Bosons with density-assisted hopping on the zigzag chain at filling 1

Each site of the infinite zigzag chain (short bonds join i to i + 1, and long bonds i to i + 2) holds any number of bosons, n = b†b. A site has 2 short bonds and 2 long bonds.
H = −Σ_short K_ij − ½ Σ_long K_ij + Σ u_i, with K_ij = b_i†b_j + (2/3)b_i†(n_i + n_j)b_j + h.c. and u = 8n(n − 1).
Bound e, the lowest energy per site at mean density ⟨n⟩ = 1.

Bounds and percentage ranges are rounded outwards (lower ends down, upper ends up). Gaps and other percentages come from the printed numbers.

Anderson's bound writes H as a sum of overlapping cluster Hamiltonians h, each at least its lowest level. Single bonds need no chemical potential here. Each h conserves N = Σ n, so small N can be diagonalized (levels at or near the minimum are rounded down, to certified floors). For the tail of large N, h is bounded by a sum of one-site floors, since K_ij ≤ κ_i + κ_j with κ = (1/3)n + (4/3)n².
A short bond has h = −K₁₂ + (1/3)(u₁ + u₂). On |1, 1⟩, |2, 0⟩ (symmetrized) it is [0, −10/3; −10/3, 16/3]. For N = 0…3 the lowest levels are 0, −1, −1.6021, −0.333. For whole n the floor is (4/3)n² − 3n ≥ n − 8/3 on each end, so h ≥ N − 16/3, which is at least −1.3334 from N = 4 on.
A long bond has 1/2 times the h of a short bond.
So e ≥ −1.6021 − 0.8011 ≥ −2.404.

For the star of bonds around a site, let h be 0.57u − 1.29n at the centre, plus the mean of 0.3u − 0.11n − K over its 2 short neighbours, plus the mean of 0.13u + 0.17n − 0.5K over its 2 long neighbours. For N = 0…8 the lowest levels are 0, −1.671, −2.335, −2.74, −2.94, −2.983, −2.76, −2.305, −1.643, and none is below −0.776 from there to N = 13. For whole n the floor is 2.56n² − 6.35n ≥ n − 4.79 on the centre, (8/15)n² − (853/600)n ≥ n − 2.71 on each of 2 tips and (14/75)n² − (311/600)n ≥ n − 463/150 on each of 2 tips, so h ≥ N − 983/60, which is at least −2.3834 from N = 14 on. The stars add up to H with u replaced by u − 1.23n, so e ≥ 1.23 − 2.983 ≥ −1.753.

Trial states bound e from above. The best Gutzwiller product of one-site states that was found has probabilities P(0), P(1), … ≈ 0.172, 0.667, 0.150, 0.011, <0.001, … with |⟨b⟩| = 0.86. From its unrounded amplitudes, on-site energy 2.951 and hopping −4.275 give e ≤ −1.324. Products of clusters of 2 sites, holding 1/2 of the short bonds, give −1.365. Matrix-product states of bond dimension 2, 4, 8 and 12 give −1.488, −1.542, −1.551 and −1.552.

In the table, a cluster's bonds first have equal weights within a class, each with its share of its ends. Then each u, n and bond gets its own weight. The chemical potential is optimized for every entry. Sectors up to the listed N (lower for a row's smaller clusters) are certified one by one, on symmetric states, which hold the lowest level by Perron–Frobenius. A double star is a bond and every bond that touches it. A star's rim is the bonds among its tips. 'With all neighbours' adds every adjacent site, and all bonds among them. An asterisk means that the tail's floor is reached, so a higher N could do better. Gaps from the reweighted bounds to −1.552 are relative to T = 4.00, the size of the hopping energy in the matrix-product state.
clusters | sites | N ≤ | states in the largest sector | e ≥ (equal) | e ≥ (reweighted) | gap | seconds
bonds | 2, 2 | 24 | 13 | −2.404 | −2.404 | 21% | 0.1
triangles | 3 | 7 | 20 | −2.040 | −2.040 | 12% | 0.04
two triangles on one bond | 4 | 10 | 146 | −1.866 | −1.853 | 7.5% | 0.2
stars | 5 | 16 | 1485 | −1.774 | −1.753 | 5.0% | 1
stars with their rims | 5 | 12 | 924 | −1.775 | −1.750 | 5.0% | 0.6
6 consecutive sites | 6 | 18 | 16852 | −1.724 | −1.693 | 3.5% | 8
double stars | 6, 7 | 21 | 148148 | −1.702 | −1.662 | 2.8% | 130
triangles with all neighbours | 7 | 21 | 148148 | −1.692 | −1.658 | 2.7% | 120
bonds with all neighbours | 6, 7 | 21 | 148148 | −1.706 | −1.658 | 2.7% | 120
8 consecutive sites | 8 | 15 | 85272 | −1.783* | −1.767* | 5.4% | 30

Once averaged over the lattice's symmetries, a state has the same ⟨n⟩, ⟨u⟩ and ⟨K⟩ throughout each class, and reweighting exploits that. The optimum of the equally weighted triangles with all neighbours has these uncertified averages:
part | averages | its best share of the class's u or K
α: 2 sites of degree 4 | ⟨n⟩ = 1.00, ⟨u⟩ = 2.32 | 0.50
β: 1 site of degree 4 | ⟨n⟩ = 1.00, ⟨u⟩ = 2.32 | 0.27
γ: 2 sites of degree 3 | ⟨n⟩ = 1.00, ⟨u⟩ = 2.26 | 0.18
δ: 2 sites of degree 2 | ⟨n⟩ = 1.00, ⟨u⟩ = 2.01 | 0.05
2 short bonds α–β | ⟨K⟩ = 2.65 | 0.59
1 long bond α–α | ⟨K⟩ = 2.50 | 0.32
2 short bonds α–γ | ⟨K⟩ = 2.68 | 0.35
2 long bonds α–δ | ⟨K⟩ = 2.57 | 0.33
2 long bonds β–γ | ⟨K⟩ = 2.53 | 0.35
2 short bonds γ–δ | ⟨K⟩ = 2.68 | 0.06
After reweighting, ⟨u⟩ = 2.34 on sites, ⟨K⟩ = 2.70 on short bonds and ⟨K⟩ = 2.60 on long bonds. Leaving the weights of n, of u or of the bonds unoptimized gives −1.671, −1.691 or −1.688. With all weights free, also making equivalent sites agree on every P(n) up to n = 4 adds nothing visible. At the reweighted optimum (−1.658) the 7-site cluster has N = 7, and P(n) ≈ 0.140, 0.726, 0.128, 0.006, <0.001, … on a site of degree 4, against 0.146, 0.715, 0.132, 0.007, <0.001, … in the matrix-product state. Thus −1.658 ≤ e ≤ −1.552, and the Gutzwiller bound is too high by 5.7% to 8.4% of T.

With the hopping scaled by s, using reweighted stars with their rims:
s | e ≥ | Gutzwiller e ≤ | its largest |⟨b⟩|
1/4 | −0.065 | 0.000 | 0
1/2 | −0.322 | 0.000 | 0
3/4 | −0.878 | −0.403 | 0.73
5/4 | −2.839 | −2.493 | 0.92
As e is concave in s, the true hopping energy at s = 1 is at least (−2.839 + 1.552)/0.25 = −5.148 and at most (−1.552 + 0.878)/0.25 = −2.696.